Stretching zero-point energy of cyclopropanecarbonyl bromide

Consider the 5 bonds to hydrogen of cyclopropanecarbonyl bromide (SMILES O=C(Br)C1CC1), with the dihedral O–C–C–H near 180°, leaving out all other motion: 1 is C–H (1.090 Å, a = 1.92 Å⁻¹); 2 and 3 are C–H (1.093 Å, a = 1.93 Å⁻¹); 4 and 5 are C–H (1.093 Å, a = 1.92 Å⁻¹). With Δrᵢ a bond's extension and aᵢ its Morse parameter, let xᵢ = aᵢΔrᵢ ∈ ℝ, pᵢ = −i∂/∂xᵢ and yᵢ = 1 − exp(−xᵢ). Wilson's kinetic matrix and B3LYP/def2-SVP force constants, rounded and without couplings under 0.4%, give symmetric matrices g and f. In cm⁻¹, H = p·gp + y·fy, with

p·gp = 66.8(p₁² + p₄² + p₅²) + 67.5(p₂² + p₃²) − 4.5(p₂p₄ + p₃p₅),
y·fy = 38900y₁² + 37700(y₂² + y₃²) + 38200(y₄² + y₅²).

Bound its lowest eigenvalue E. All claims are about this model, not about experiment.

Bounds, including any figure marked "at least", are rounded outwards (lower ones down, upper ones up); within lower bounds, ε and d·η/2 are rounded up, and the bonds' energies down, while the full N is shrunk slightly. The percentages below come from the printed numbers.

Uncoupled, each bond would be a Morse oscillator with energy √(gᵢᵢfᵢᵢ) − gᵢᵢ/4, in all 1595.2926 + 2·1578.3523 + 2·1580.7229 = 7913.4430. Since |2gᵢⱼpᵢpⱼ| ≤ ε(gᵢᵢpᵢ² + gⱼⱼpⱼ²) for ε = |gᵢⱼ|/√(gᵢᵢgⱼⱼ), and likewise for f, paying for the cross terms leaves the shares (1, 0.966, 0.966, 0.966, 0.966) of the gᵢᵢ and (1, 1, 1, 1, 1) of the fᵢᵢ. So E ≥ 1595.29 + 2·1551.57 + 2·1553.89 = 7806.21, and with one quantum in bond 2 the next level is at least 10811.55.

Completing a square with any vector field F(x) gives p·gp ≥ div F − F·g⁻¹F. Take F = N(y − η) for a matrix N with diagonal d, so that div F = Σdᵢ(1 − yᵢ), and put η = f⁻¹d/2. What remains is a quadratic form, and

E ≥ tr N − d·η/2 whenever f − Nᵀg⁻¹N ⪰ 0.

For N = diag(1611.9, 1568.2, 1568.2, 1570.4, 1570.4) that matrix has the pivots 4.47, 1230, 1230, 5.13, 5.13, and E ≥ 7889.1 − 81.60. The choice N = √(gf) makes the matrix vanish. Its trace is half the sum of the harmonic frequencies 3138.7, 3138.7, 3224.0, 3245.7, 3245.7, which before their rounding is at least 7996.3964. It has d = (1611.99, 1595.00, 1595.00, 1597.20, 1597.20) and η = (0.0207, 0.0212, 0.0212, 0.0209, 0.0209), whose unrounded values give d·η/2 ≤ 83.8312. A rounded version that passes the test exactly is N = [1611.99, 0, 0, 0, 0; 0, 1595, 0, −26.92, 0; 0, 0, 1595, 0, −26.92; 0, −26.57, 0, 1597.19, 0; 0, 0, −26.57, 0, 1597.19], which gives 7912.539.

From above, take the product of exp(−bᵢ(1 − mᵢ)xᵢ + bᵢyᵢ), with b = (24.13, 23.63, 23.63, 23.91, 23.91) and means ⟨y⟩ = m = (0.0207, 0.0212, 0.0212, 0.0209, 0.0209). Its energy is 3914.276 (kinetic) + 3915.239 (variances) + 83.928 (m·fm). Ritz's method multiplies it by polynomials in y. Each distance below is to the best opposite bound, 7912.571625 or 7912.571626, relative to the anharmonic correction 83.8312.

method | bound | distance | time
N diagonal | ≥ 7807.50 | 125% | 30 ms
N on bonds that meet (9 entries) | ≥ 7912.5652 | 0.0077% | 20 ms
N full (25 entries) | ≥ 7912.5652 | 0.0077% | 6 ms
degree 0 (1 function) | ≤ 7913.45 | 1.0% | 30 ms
degree 2 (21 functions) | ≤ 7912.584 | 0.015% | 30 ms
degree 4 (126 functions) | ≤ 7912.571637 | 1.4×10⁻⁵% | 40 ms
degree 6 (462 functions) | ≤ 7912.571626 | 1.2×10⁻⁶% | 50 ms

Temple's inequality, with the variance 0.0007594 at degree 6 and the next level's bound 10811.55, gives E ≥ 7912.571625. That beats the full N. So 7912.571625 ≤ E ≤ 7912.571626 for cyclopropanecarbonyl bromide, and the uncoupled value is too high by at least 0.87.

Forcing some entries of N to zero, and maximizing its trace again, shows what the 5 kinds of pair with the largest |NᵢⱼNⱼᵢ| are worth; the loss is the fall in the lower bound. Couplings are relative to the geometric mean of the diagonal, and the correlation of the y's is the Ritz state's.

pairs | bonds | in g | in f | correlation | loss
(2,4) (3,5) | C–H, C–H | −0.034 | 0 | −0.017 | 100
(1,2) (1,3) | C–H, C–H | 0 | 0 | 0.000 | <0.3
(1,4) (1,5) | C–H, C–H | 0 | 0 | 0.000 | <0.3
(2,3) | C–H, C–H | 0 | 0 | 0.000 | <0.3
(2,5) (3,4) | C–H, C–H | 0 | 0 | 0.000 | <0.3

For other masses, recalculate the full N, and the Ritz value at degree 6 with b and m adapted to the new g. A deuteron on bond 1 makes g₁₁ = 35.99 and 7491.4958 ≤ E ≤ 7491.5022. A deuteron on bond 2 makes g₂₂ = 36.37 and 7495.8281 ≤ E ≤ 7495.8356. A deuteron on bond 4 makes g₄₄ = 35.99 and 7495.1179 ≤ E ≤ 7495.1254. In this model deuterium therefore prefers bond 1 (C–H), by at least 3.6 cm⁻¹.

Gaps and ratios use the printed bounds unless stated. Intermediate decimals and uncertified values are each rounded from full precision. The final lower bound is from Temple's inequality. The rounded N that is printed proves less.